Testing whether energies add for a cosh-type well on the line

(a) A particle on the line has H = −d²/dx² + V with V = cosh²x − 12 sech²x + 2 sech⁴x (ħ²/2m = 1). E₀ is its lowest energy. The ground state has no node, so work among even states. Put y = sech²x ∈ (0, 1], so that y′ = −2y tanh x, tanh²x = 1 − y and V = 1/y − 12y + 2y². Let e₁ and e₂ be the corresponding energies with V replaced by V₁ = 1/y and by V₂ = 2y² − 12y. Prove or refute the claim E₀ ≥ e₁ + e₂.
(b) As in (a), with V = 2 cosh²x − 12 sech²x + 2 sech⁴x (which becomes 2/y − 12y + 2y²), V₁ = −12y and V₂ = 2/y + 2y².

Bounds are rounded outwards (lower ones down, upper ones up). Percentages and bounds on e₁ + e₂ come from the rounded numbers as printed.

(a) Adding the two Hamiltonians counts the kinetic energy twice, so the claim is not automatic. For real W(x), integrating ‖ψ′ + Wψ‖² by parts gives H = A†A + U, with A = d/dx + W and U = V + W′ − W². As A†A ≥ 0, H ≥ inf U, and a number lies under U if the difference can be written with no negative term.

For V₁. With W = (a + by) tanh x, U = 1/y − a² + (a² − 2ab + a − 2b)y + (2ab − b² + 3b)y² + b²y³, and inf U is largest near a = 1.78 and b = −0.718. For W = (2 − y) tanh x,
  W′ = 4y − 3y² and W² = 4 − 8y + 5y² − y³
  U = 1/y − 4 + 12y − 8y² + y³
  y(U − 2) = 1 − 6y + 12y² − 8y³ + y⁴ = (1 − y)[(y − 2/5)²(31/5 − y) + 1/125 + 3y/25] ≥ 0
so e₁ ≥ 2.

For V₂. With W = a tanh x, U = −a² + (a² + a − 12)y + 2y², and inf U is largest near a = 2.49. For W = (5/2) tanh x,
  W′ = 5y/2 and W² = 25/4 − 25y/4
  U = −25/4 − 13y/4 + 2y²
  U + 303/40 = 53/40 − 13y/4 + 2y² = 2(y − 13/16)² + 3/640 ≥ 0
so e₂ ≥ −303/40 > −7.58.

For V. The state ψ = (sech x)^a has ⟨yⁿ⁺¹⟩/⟨yⁿ⟩ = 2(a + n)/(2a + 2n + 1), and kinetic energy a²/(2a + 1). So ⟨H⟩ = a²/(2a + 1) + (2a − 1)/(2(a − 1)) − 24a/(2a + 1) + 8a(a + 1)/((2a + 1)(2a + 3)), which has a minimum near a = 3.03, and a = 3 gives E₀ ≤ 9/7 + 5/4 − 72/7 + 32/21 = −523/84 < −6.22.

So E₀ ≤ −6.22 < −5.58 ≤ e₁ + e₂, and the claim is false. Numerically (uncertified) e₁ ≈ 2.211, e₂ ≈ −7.502 and E₀ ≈ −6.234, so the sum is off by 34% of the zero-point energy (2.77).

(b) For V₁. With W = a tanh x, U = −a² + (a² + a − 12)y, and inf U is largest near a = 3.00. For W = 3 tanh x,
  W′ = 3y and W² = 9 − 9y
  U = −9
so e₁ ≥ −9.

For V₂. With W = (a + by) tanh x, U = 2/y − a² + (a² − 2ab + a − 2b)y + (2ab − b² + 3b + 2)y² + b²y³, and inf U is largest near a = 2.38 and b = −1.57. For W = (11/4 − 2y) tanh x,
  W′ = 27y/4 − 6y² and W² = 121/16 − 297y/16 + 15y² − 4y³
  U = 2/y − 121/16 + 405y/16 − 19y² + 4y³
  y(U − 237/50) = 2 − 4921y/400 + 405y²/16 − 19y³ + 4y⁴ = (1 − y)[(y − 2/5)²(6591/640 − 4y) + (961/640)(y − 74/155)²] + 1/100 ≥ 0
so e₂ ≥ 237/50 = 4.74.

For V. The state ψ = (sech x)^a has ⟨yⁿ⁺¹⟩/⟨yⁿ⟩ = 2(a + n)/(2a + 2n + 1), and kinetic energy a²/(2a + 1). So ⟨H⟩ = a²/(2a + 1) + (2a − 1)/(a − 1) − 24a/(2a + 1) + 8a(a + 1)/((2a + 1)(2a + 3)), which has a minimum near a = 3.34, and a = 3 gives E₀ ≤ 9/7 + 5/2 − 72/7 + 32/21 = −209/42 < −4.97.

So E₀ ≤ −4.97 < −4.26 ≤ e₁ + e₂, and the claim is false. Numerically (uncertified) e₁ ≈ −9.000, e₂ ≈ 4.990 and E₀ ≈ −5.010, so the sum is off by 33% of the zero-point energy (2.99).